A few dressed operators in place of all of T1 and T2: the valence electrons of the singlet [N]Cl with its N–Cl bond stretched to 2.30 Å

The singlet ClN (SMILES [N]Cl), with its N–Cl bond stretched from 1.54 to 2.30 Å. It lies along z. We keep 12 electrons in 8 atom-centred combinations of RHF/cc-pVTZ orbitals, and freeze the other 12. They are 1 = s(N), 2 = s(Cl), 3 = px(N), 4 = py(Cl), 5 = px(Cl), 6 = p(N→Cl), 7 = p(Cl→N), 8 = py(N).

H = Σ h_pq E_pq + ½ Σ (pq|rs)(E_pq E_rs − δ_qr E_ps), where E_pq = a_p†a_q + b_p†b_q, and a and b annihilate up and down electrons. Our bounds are for this finite model, defined by these rounded integrals, with h_pq = h_qp, (pq|rs) = (qp|rs) = (rs|pq) and all others zero. Repulsion integrals under 3 were replaced by their mean field. All energies are in millihartree.
h11 = −4981, h22 = −5082, h33 = −4534, h44 = −4436, h55 = −4442, h66 = −4737, h77 = −4684, h88 = −4571, h12 = 15, h16 = −331, h17 = −28, h26 = 1, h27 = −329, h35 = −4, h48 = 12, h67 = −65
(11|11) = 710, (11|22) = 205, (11|33) = 677, (11|44) = 212, (11|55) = 211, (11|66) = 674, (11|77) = 251, (11|88) = 688, (22|22) = 592, (22|33) = 210, (22|44) = 527, (22|55) = 530, (22|66) = 232, (22|77) = 521, (22|88) = 210, (33|33) = 705, (33|44) = 216, (33|55) = 216, (33|66) = 642, (33|77) = 256, (33|88) = 645, (44|44) = 525, (44|55) = 469, (44|66) = 238, (44|77) = 475, (44|88) = 218, (55|55) = 528, (55|66) = 237, (55|77) = 475, (55|88) = 215, (66|66) = 733, (66|77) = 293, (66|88) = 652, (77|77) = 557, (77|88) = 257, (88|88) = 729
(13|13) = 138, (16|16) = 129, (18|18) = 139, (24|24) = 113, (25|25) = 114, (27|27) = 101, (36|36) = 38, (38|38) = 37, (45|45) = 29, (47|47) = 32, (57|57) = 32, (67|67) = 7, (68|68) = 39
(11|12) = −5, (11|16) = −27, (11|17) = 9, (11|26) = −14, (11|27) = 39, (11|35) = −3, (11|48) = −8, (11|67) = −16, (22|16) = 32, (22|17) = −13, (22|26) = 4, (22|27) = −25, (22|35) = −4, (22|48) = −4, (22|67) = −6, (33|12) = −6, (33|16) = 11, (33|17) = 6, (33|26) = −13, (33|27) = 40, (33|35) = −3, (33|48) = −6, (33|67) = −12, (44|16) = 32, (44|17) = −9, (44|27) = 12, (44|48) = −3, (55|16) = 32, (55|17) = −10, (55|27) = 10, (55|35) = −3, (66|12) = −6, (66|16) = 42, (66|17) = 8, (66|26) = −14, (66|27) = 50, (66|48) = −5, (66|67) = −9, (77|16) = 47, (77|17) = −9, (77|26) = 4, (77|27) = 45, (77|67) = 8, (88|12) = −6, (88|16) = 10, (88|17) = 6, (88|26) = −13, (88|27) = 40, (88|48) = −8, (88|67) = −13
(12|16) = −4, (12|27) = −5, (13|25) = 7, (13|36) = 15, (13|56) = 3, (13|57) = 5, (14|18) = −3, (16|17) = −7, (16|27) = 11, (16|35) = 3, (16|48) = 3, (16|67) = 11, (17|27) = 3, (18|24) = 7, (18|46) = 3, (18|47) = 5, (18|68) = 14, (24|47) = 14, (24|68) = 4, (24|78) = 3, (25|36) = 4, (25|37) = 4, (25|57) = 13, (26|27) = −6, (27|35) = 4, (27|67) = 11, (36|57) = 3, (47|68) = 4

Can we bound the energy E of the lowest singlet to within 0.2 with a few well-chosen sums of cubic operators? The variational 2-RDM (two-electron reduced density matrix) lower bound, or bootstrap, is a semidefinite program. Its unknowns are the one- and two-body moments (expectation values), and it minimizes ⟨H⟩ under conditions that the true state meets. The moments that it finds, the minimizer, need not be those of any state. They can be taken real, and averaged over spin rotations and the changes of orbitals' signs that leave H unchanged. We start with the sum rules ⟨N⟩ = 12, ⟨E_pq N⟩ = 12⟨E_pq⟩ and ⟨S²⟩ = 0, and with ⟨O†O⟩ ≥ 0 for every O that removes two electrons (the P condition), adds two (Q) or moves one (G). The three-index conditions T1 and T2 are large, so we impose them only on a few chosen operators, such as eigenvectors of their matrices at the current minimizer. Each can give a separate inequality, or a row of a small matrix, which covers their combinations too. At each step we try further conditions, shortlist them by their results, and from that list keep the cheapest that meets the target, or else the cheapest that gains at least half as much as the best.

For orbital 1, say, α1 = a1†a1, β1 = b1†b1, α1′ = 1 − α1, n1 = E11, m1 = 2 − n1, q1 = n1 − 1, S1 is its spin, and z1 and s1 project on zero and single occupation. A configuration lists the number of electrons in each orbital. The upper bound comes from a trial state, here the lowest singlet eigenvector, at −32415.718. Its main configurations, with their weights rounded down, are 22222110 50.0%, 22022112 19.0%, 22222020 10.1%, 22212021 6.4%, 22022022 4.0%, 22222200 4.0%. Numbers are computed in floating point unless they are called proved. Proved bounds are rounded outwards. Unproved energies and gains can be off by 1 in their last digit, as we round them so that they add up. Working uses the printed numbers, an expectation value given without working uses the unrounded moments, and a 0 may be a small number rounded.

Step 1. P, Q and G give −32417.871, which leaves a gap of 2.153. We show a few of the moments, rounded, in units of 10⁻⁴. We mostly pick ones that differ a lot from the trial state's, or that a test below depends on.
moment | meaning | trial state | minimizer
q3 | excess electrons in px(N) | 4884 | 5459
s8 | py(N) singly occupied | 871 | 1284
q3q7 | excess electrons in px(N) times excess electrons in p(Cl→N) | 1027 | 1191
S3·S8 | spin correlation of px(N) and py(N) | 0 | −156
S5·S8 | spin correlation of px(Cl) and py(N) | 0 | −75
E63² | a pair from px(N) to p(N→Cl) | −180 | −624
E81² | a pair from s(N) to py(N) | −667 | −870
Against the trial state, the minimizer changes the terms of H that move no electrons by +0.06. Among the others, it saves most on moving a pair from s(N) to py(N) (−2.82), then a pair from px(N) to p(N→Cl) (−1.68), then an electron from py(Cl) to py(N) (−1.38).

Erdahl's T1 condition is ⟨O†O + OO†⟩ ≥ 0 for any sum O of products of three annihilators. The three-body terms cancel. T2 is like T1, but for products of a creator followed by two annihilators.
We count one eigenvector for each spin multiplet, and mark the quartets with a star. T1's lowest eigenvalues are −78, −39, −25, −13, −13, −7.9, −1.0. T2's lowest eigenvalues are −129, −96, −83, −62*, −62, −60, −53, −47, −47, −43, −40*, −40. The lowest eigenvector of T2 begins 0.46 a6†b6a6 + 0.35 a6†b8a8 + 0.27 a6†b3a3 + 0.24 a7†b8a4 − 0.24 a7†a7b6. These terms carry 52% of its weight, and on their own give ⟨O†O + OO†⟩ = 1299, so the small terms are what makes it negative.

To find the numbered tests, we scan thousands of simple three-index inequalities at the minimizer, and pick a few that it breaks, favouring short ones with a large estimated gain.

(1) This tests the amplitude for moving a pair from px(N) to p(N→Cl) with the T2 operators u = a3†a6a7, v = b6†b3a7 and w = b6†b3a6, writing (u,v) for ⟨u†v + vu†⟩.
(u,u) = ⟨α3′α6α7 + α3α6′α7′⟩ = ⟨¼ − ¼ q3q6 − ¼ q3q7 + ¼ q6q7 − ⅓ S3·S6 − ⅓ S3·S7 + ⅓ S6·S7⟩ = 2500 − ¼(−1114) − ¼(1191) + ¼(−2792) − ⅓(16) − ⅓(−5) + ⅓(−5269) = 22.75
(v,v) = ⟨β3β6′α7 + β3′β6α7′⟩ = ⟨¼ − ¼ q3q6 + ¼ q3q7 − ¼ q6q7 − ⅓ S3·S6 − ⅓ S3·S7 + ⅓ S6·S7⟩ = 2500 − ¼(−1114) + ¼(1191) − ¼(−2792) − ⅓(16) − ⅓(−5) + ⅓(−5269) ≈ 2014
(w,w) = ⟨β3α6β6′ + β3′α6′β6⟩ = ⟨½ s6 − ⅔ S3·S6⟩ = ½(7052) − ⅔(16) ≈ 3515
(u,v) = ⟨a6†b6†b3a3⟩ = ⟨½ E63²⟩ = ½(−624) = −312
(u,w) = ⟨−a7†b6†b3a3⟩ = ⟨−½ E63E73⟩ = −½(703) = −351.5
(v,w) = ⟨a7†a6β3 − a7†a6β6⟩ = ⟨−⅙ E76 + ½ E76m6 + ⅓ E76q3 + ⅙ E36E73⟩ = −⅙(7759) + ½(5090) + ⅓(3883) + ⅙(−5865) ≈ 1569
For O = 20u + 2v + w, (O,O) = 400(22.75) + 4(2014) + 3515 + 80(−312) + 40(−351.5) + 4(1569) = −12073, which is impossible. The trial state gives 17039. Mixing in 12073/29112 ≈ 41% of the trial state would repair it, so alone it can close at most that much of the gap.

T2′ extends T2 by letting each of its two squares add its own single annihilators, on any of the same orbitals, to O. Three sets in braces give the orbitals for each of O's three factors. Eigenvectors halfway to the trial state are taken at the mean of its moments and the minimizer's.
A condition's cost is its number of Lagrange multipliers: one for an equation or inequality, and r(r + 1)/2 for each spin block with r rows, which makes 6304 for P, Q and G. Its gain is the rise in the bound when we add it and solve again.
To search for good orbitals for a type of condition, we estimate the gains of many choices, solve with up to three of the most promising, and list the best. Other candidates may just take the orbitals of a numbered test. In all we solve with 12 conditions, and list 11.
condition | cost | gain
lowest T1 eigenvector | 1 | 0.146
lowest T2 eigenvector | 1 | 0.189
(1) alone | 1 | 0.025
2 lowest T1 eigenvectors halfway to the trial state as one matrix | 3 | 0.155
7 lowest T1 eigenvectors as separate inequalities | 7 | 0.174
10 lowest T2 eigenvectors as separate inequalities | 10 | 0.324
7 lowest T1 eigenvectors as one matrix | 28 | 0.185
10 lowest T2 eigenvectors halfway to the trial state as one matrix | 39 | 0.517
10 lowest T2 eigenvectors as one matrix | 46 | 0.361
T2 on {1,6}†{1,7}{6,7} | 126 | 0.142
T2′ on the commutators [H, a_p] | 300 | 0.000
We keep the 10 lowest T2 eigenvectors as separate inequalities, and the gap falls to 1.829.

Step 2.
moment | meaning | trial state | minimizer
s8 | py(N) singly occupied | 871 | 1420
z1 | s(N) empty | 45 | 64
S3·S8 | spin correlation of px(N) and py(N) | 0 | −224
E81² | a pair from s(N) to py(N) | −667 | −806
E71E67 | electrons from s(N) to p(Cl→N) and from p(Cl→N) to p(N→Cl) | −829 | −756

T1's lowest eigenvalues are −32, −16, −13, −12, −9.6, −7.0, −1.4, −0.9. T2's lowest eigenvalues are −74, −66*, −66, −53, −44, −40*, −36, −33*, −32, −31, −29, −29. The lowest eigenvector of T2 begins 0.65 a3†a6b3 − 0.35 a3†b6a3 + 0.30 b3†b6b3 + 0.27 a6†b6a6 + 0.22 a5†a7b3. These terms carry 76% of its weight, and on their own give ⟨O†O + OO†⟩ = 234.

(2) This tests the amplitude for moving a pair from s(N) to p(Cl→N) with the T2 operators u = b1†a1a7, v = b1†a6a7 and w = b7†a1a6.
(u,u) = ⟨α1β1′α7 + α1′β1α7′⟩ = ⟨½ m1 − z1 + ⅔ S1·S7⟩ = 7
(v,v) = ⟨β1′α6α7 + β1α6′α7′⟩ = ⟨¼ − ¼ q6 − ¼ q7 + ¼ m1q6 + ¼ m1q7 + ¼ q6q7 + ⅓ S1·S6 + ⅓ S1·S7 + ⅓ S6·S7⟩ = 38
(w,w) = ⟨α1α6β7′ + α1′α6′β7⟩ = ⟨¼ + ¼ q6 − ¼ q7 − ¼ m1q6 + ¼ m1q7 − ¼ q6q7 + ⅓ S1·S6 + ⅓ S1·S7 + ⅓ S6·S7⟩ = 552
(u,v) = ⟨−a6†a1 + a6†a1β1′ + a6†a1α7⟩ = ⟨−⅓ E61 + ½ E61m1 + ⅙ E61q7 − ⅙ E71E67⟩ = −6
(u,w) = ⟨−a7†b7†b1a6⟩ = ⟨−½ E71E76⟩ = −55
(v,w) = ⟨a7†b7†b1a1⟩ = ⟨½ E71²⟩ = −127
For O = 4u + 3v + w, (O,O) = 16(7) + 9(38) + 552 + 24(−6) + 8(−55) + 6(−127) = −340, which is impossible. The trial state gives 16.8.

condition | cost | gain
lowest T1 eigenvector halfway to the trial state | 1 | 0.009
(2) alone | 1 | 0.075
8 lowest T1 eigenvectors as separate inequalities | 8 | 0.040
10 lowest T2 eigenvectors as separate inequalities | 10 | 0.143
10 lowest T2 eigenvectors as one matrix | 34 | 0.302
10 lowest T2 eigenvectors halfway to the trial state as one matrix | 34 | 0.691
8 lowest T1 eigenvectors as one matrix | 36 | 0.041
10 lowest T2 eigenvectors in one matrix with those kept | 146 | 0.367
T1 on {3}{2,6,7}{1,6,7,8} | 255 | 0.002
We keep the 10 lowest T2 eigenvectors halfway to the trial state as one matrix, and the gap falls to 1.138.

Step 3.
moment | meaning | trial state | minimizer
s3 | px(N) singly occupied | 136 | 944
z1 | s(N) empty | 45 | 50
S3·S8 | spin correlation of px(N) and py(N) | 0 | −602
E35 | an electron from px(Cl) to px(N) | 655 | 773
E71E16 | electrons from s(N) to p(Cl→N) and from p(N→Cl) to s(N) | 28 | 7

T1's lowest eigenvalues are −27, −15, −3.7. T2's lowest eigenvalues are −54, −53, −44, −36, −35, −33, −31, −30, −30, −28*, −27*, −25.

(3) This tests the amplitude for moving an electron from s(N) to p(N→Cl) with the T2 operators u = b1†a1a6, v = b1†a1a7 and w = b7†a1a7.
(u,u) = ⟨α1β1′α6 + α1′β1α6′⟩ = ⟨½ m1 − z1 + ⅔ S1·S6⟩ = ½(151) − 50 + ⅔(−16) ≈ 14.8
(v,v) = ⟨α1β1′α7 + α1′β1α7′⟩ = ⟨½ m1 − z1 + ⅔ S1·S7⟩ = ½(151) − 50 + ⅔(−26) ≈ 8.2
(w,w) = ⟨α1α7β7′ + α1′α7′β7⟩ = ⟨½ s7 + ⅔ S1·S7⟩ = ½(7132) + ⅔(−26) ≈ 3549
(u,v) = ⟨−a7†a6α1′ + a7†a6β1′⟩ = ⟨⅙ E76m1 − ⅓ E71E16⟩ = ⅙(17) − ⅓(7) = 0.5
(u,w) = ⟨−a6†b7†b1a7⟩ = ⟨−⅙ E61 − ⅙ E61q7 − ⅓ E71E67⟩ = −⅙(393) − ⅙(−22) − ⅓(−795) ≈ 203
(v,w) = ⟨b7†b1α1′ − b7†b1α7⟩ = ⟨−½ E71n7 + ½ E71m1⟩ = −½(260) + ½(46) = −107
For O = 12u − 10v − w, (O,O) = 144(14.8) + 100(8.2) + 3549 − 240(0.5) − 24(203) + 20(−107) ≈ −632, which is impossible. The trial state gives 501.

condition | cost | gain
lowest T1 eigenvector | 1 | 0.012
3 lowest T1 eigenvectors as separate inequalities | 3 | 0.012
3 lowest T1 eigenvectors as one matrix | 6 | 0.013
(3) with any coefficients | 6 | 0.008
10 lowest T2 eigenvectors as separate inequalities | 10 | 0.105
10 lowest T2 eigenvectors as one matrix | 46 | 0.125
20 lowest T2 eigenvectors as one matrix | 146 | 0.219
T2 on {3,5}†{3,5}{6,7} | 172 | 0.013
10 lowest T2 eigenvectors in one matrix with those kept | 340 | 0.234
We keep the 10 lowest T2 eigenvectors as one matrix, and the gap falls to 1.013.

Step 4.
moment | meaning | trial state | minimizer
s3 | px(N) singly occupied | 136 | 354
z1 | s(N) empty | 45 | 51
S3·S8 | spin correlation of px(N) and py(N) | 0 | −134
E63² | a pair from px(N) to p(N→Cl) | −180 | −408
E61q7 | an electron from s(N) to p(N→Cl), times excess electrons in p(Cl→N) | −74 | −27
Against the trial state, the minimizer changes the terms of H that move no electrons by −0.65. Among the others, it saves most on moving a pair from px(N) to p(N→Cl) (−0.87), then a pair from s(N) to py(N) (−0.82), then an electron from py(Cl) to py(N) (−0.56).

T1's lowest eigenvalues are −23, −14, −4.7. T2's lowest eigenvalues are −42, −37, −29*, −28, −24, −23*, −23, −18*, −17, −16, −16, −15. The lowest eigenvector of T2 begins 0.56 a8†b8a6 − 0.30 a6†b6a6 + 0.29 b8†b8b6 − 0.28 a8†a8b6 + 0.22 a4†b8a7. These terms carry 61% of its weight, and on their own give ⟨O†O + OO†⟩ = 463.

(4) This tests the amplitude for moving an electron from p(N→Cl) to p(Cl→N) with the T2 operators u = b1†a1a7, v = b6†a1a7 and w = b7†a1a7.
(u,u) = ⟨α1β1′α7 + α1′β1α7′⟩ = ⟨½ m1 − z1 + ⅔ S1·S7⟩ = 7
(v,v) = ⟨α1β6′α7 + α1′β6α7′⟩ = ⟨¼ − ¼ q6 + ¼ q7 + ¼ m1q6 − ¼ m1q7 − ¼ q6q7 + ⅓ S1·S6 + ⅓ S1·S7 + ⅓ S6·S7⟩ = 2222
(w,w) = ⟨α1α7β7′ + α1′α7′β7⟩ = ⟨½ s7 + ⅔ S1·S7⟩ = 3557
(u,v) = ⟨b6†b1α1′ − b6†b1α7⟩ = ⟨−⅓ E61 + ½ E61m1 − ⅓ E61q7 − ⅙ E71E67⟩ = 16
(u,w) = ⟨b7†b1α1′ − b7†b1α7⟩ = ⟨−½ E71n7 + ½ E71m1⟩ = −112
(v,w) = ⟨b7†b6α1′ − b7†b6α7⟩ = ⟨−½ E76n7 + ⅓ E76m1 − ⅙ E71E16⟩ = −2505
For O = 9u + v + w, (O,O) = 81(7) + 2222 + 3557 + 18(16) + 18(−112) + 2(−2505) = −392, which is impossible. The trial state gives 62.

We solve with 10 conditions, and list 9.
condition | cost | gain
lowest T1 eigenvector | 1 | 0.001
(4) alone | 1 | 0.017
3 lowest T1 eigenvectors as separate inequalities | 3 | 0.004
3 lowest T1 eigenvectors as one matrix | 6 | 0.004
10 lowest T2 eigenvectors as separate inequalities | 10 | 0.081
10 lowest T2 eigenvectors halfway to the trial state as one matrix | 31 | 0.122
10 lowest T2 eigenvectors as one matrix | 34 | 0.097
T2 on {1,6,7}†{7}{1,6} | 99 | 0.033
10 lowest T2 eigenvectors in one matrix with those kept | 564 | 0.219
We keep the 10 lowest T2 eigenvectors halfway to the trial state as one matrix, and the gap falls to 0.891.

Step 5.
moment | meaning | trial state | minimizer
q7 | excess electrons in p(Cl→N) | 1701 | 1748
s3 | px(N) singly occupied | 136 | 582
S3·S8 | spin correlation of px(N) and py(N) | 0 | −368
E63² | a pair from px(N) to p(N→Cl) | −180 | −403
E71E67 | electrons from s(N) to p(Cl→N) and from p(Cl→N) to p(N→Cl) | −829 | −803

T1's lowest eigenvalue is −9.8. T2's lowest eigenvalues are −18, −14, −14, −13*, −13, −12, −11, −11, −11, −10*, −10*, −9.3. The lowest eigenvector of T2 begins 0.35 a3†a6b3 − 0.25 a8†b8a6 + 0.24 b7†b7b6 + 0.23 a6†b6a6 − 0.22 a4†b8a1. These terms carry 34% of its weight, and on their own give ⟨O†O + OO†⟩ = 198.

(5) This tests the amplitude for moving two electrons from s(N) to p(N→Cl) and p(Cl→N) with the T2 operators u = b1†a1a7, v = b1†a6a7 and w = b7†a1a7.
(u,u) = ⟨α1β1′α7 + α1′β1α7′⟩ = ⟨½ m1 − z1 + ⅔ S1·S7⟩ = 6
(v,v) = ⟨β1′α6α7 + β1α6′α7′⟩ = ⟨¼ − ¼ q6 − ¼ q7 + ¼ m1q6 + ¼ m1q7 + ¼ q6q7 + ⅓ S1·S6 + ⅓ S1·S7 + ⅓ S6·S7⟩ = 29
(w,w) = ⟨α1α7β7′ + α1′α7′β7⟩ = ⟨½ s7 + ⅔ S1·S7⟩ = 3564
(u,v) = ⟨−a6†a1 + a6†a1β1′ + a6†a1α7⟩ = ⟨−⅓ E61 + ½ E61m1 + ⅙ E61q7 − ⅙ E71E67⟩ = 3
(u,w) = ⟨b7†b1α1′ − b7†b1α7⟩ = ⟨−½ E71n7 + ½ E71m1⟩ = −118
(v,w) = ⟨−a6†b7†b1a1⟩ = ⟨−½ E61E71⟩ = −305
For O = 9u + 8v + w, (O,O) = 81(6) + 64(29) + 3564 + 144(3) + 18(−118) + 16(−305) = −666, which is impossible. The trial state gives 71.

condition | cost | gain
lowest T1 eigenvector | 1 | 0.004
lowest T2 eigenvector | 1 | 0.020
(5) with any coefficients | 6 | 0.009
10 lowest T2 eigenvectors as separate inequalities | 10 | 0.064
10 lowest T2 eigenvectors as one matrix | 39 | 0.083
10 lowest T2 eigenvectors in one matrix with those kept | 846 | 0.257
We keep the 10 lowest T2 eigenvectors in one matrix with those kept, and the gap falls to 0.634.

Step 6. The unit is now 10⁻⁵.
moment | meaning | trial state | minimizer
s8 | py(N) singly occupied | 8712 | 11246
z1 | s(N) empty | 454 | 490
S1·S7 | spin correlation of s(N) and p(Cl→N) | −216 | −229
S3·S8 | spin correlation of px(N) and py(N) | 0 | −1139
E81² | a pair from s(N) to py(N) | −6665 | −7202

T1's lowest eigenvalue is −27. T2's lowest eigenvalues are −129, −122, −65, −60, −54, −52, −51, −47, −46, −45, −44*, −42*. The lowest eigenvector of T2 begins 0.35 a5†b3a3 + 0.33 a3†b8a8 + 0.29 a3†b3a3 + 0.24 b8†b8b3 + 0.23 b4†b4b3. These terms carry 43% of its weight, and on their own give ⟨O†O + OO†⟩ = 4148.

(6) This tests the amplitude for moving a pair from p(N→Cl) to p(Cl→N) with the T2 operators u = b1†a1a7, v = b7†a1a6 and w = b6†a1a7.
(u,u) = ⟨α1β1′α7 + α1′β1α7′⟩ = ⟨½ m1 − z1 + ⅔ S1·S7⟩ = 87
(v,v) = ⟨α1α6β7′ + α1′α6′β7⟩ = ⟨¼ + ¼ q6 − ¼ q7 − ¼ m1q6 + ¼ m1q7 − ¼ q6q7 + ⅓ S1·S6 + ⅓ S1·S7 + ⅓ S6·S7⟩ = 5633
(w,w) = ⟨α1β6′α7 + α1′β6α7′⟩ = ⟨¼ − ¼ q6 + ¼ q7 + ¼ m1q6 − ¼ m1q7 − ¼ q6q7 + ⅓ S1·S6 + ⅓ S1·S7 + ⅓ S6·S7⟩ = 21957
(u,v) = ⟨−a7†b7†b1a6⟩ = ⟨−½ E71E76⟩ = −541
(u,w) = ⟨b6†b1α1′ − b6†b1α7⟩ = ⟨−⅓ E61 + ½ E61m1 − ⅓ E61q7 − ⅙ E71E67⟩ = 328
(v,w) = ⟨−a7†b7†b6a6⟩ = ⟨−½ E76²⟩ = −9285
For O = 13u + 3v + w, (O,O) = 169(87) + 9(5633) + 21957 + 78(−541) + 26(328) + 6(−9285) = −2023, which is impossible. The trial state gives 776.

condition | cost | gain
lowest T1 eigenvector | 1 | 0.001
(6) with any coefficients | 6 | 0.004
10 lowest T2 eigenvectors as separate inequalities | 10 | 0.044
10 lowest T2 eigenvectors as one matrix | 55 | 0.074
T2 on {1,6}†{1,7}{6,7} | 126 | 0.012
20 lowest T2 eigenvectors as one matrix | 135 | 0.106
10 lowest T2 eigenvectors in one matrix with those kept | 1291 | 0.152
We keep the 20 lowest T2 eigenvectors as one matrix, and the gap falls to 0.528.

We stop here, at our limit of six steps.

These six additions cost 1102, and fall short of the target. Leaving out each addition in turn would lose 0.000, 0.000, 0.000, 0.000, 0.267 and 0.106. For comparison, P, Q and G would leave 1.872 with all of T1 at a cost of 15792, or 0.111 with all of T2′ at a cost of 164856.

For the conditions that we kept, the Lagrange multipliers write H as a constant plus terms with nonnegative expectation values (a sum-of-squares certificate, too long to print). Rounding them and the trial state, checking in exact arithmetic and rounding the result outwards proves −32416.246 ≤ E ≤ −32415.717.
Evaluating the certificate in the trial state shows where the remaining gap is, rounded so as to add up: 0.094 in Q, 0.143 in G, 0.201 in step 5's addition and 0.090 in step 6's addition. The other conditions have under 0.001 each.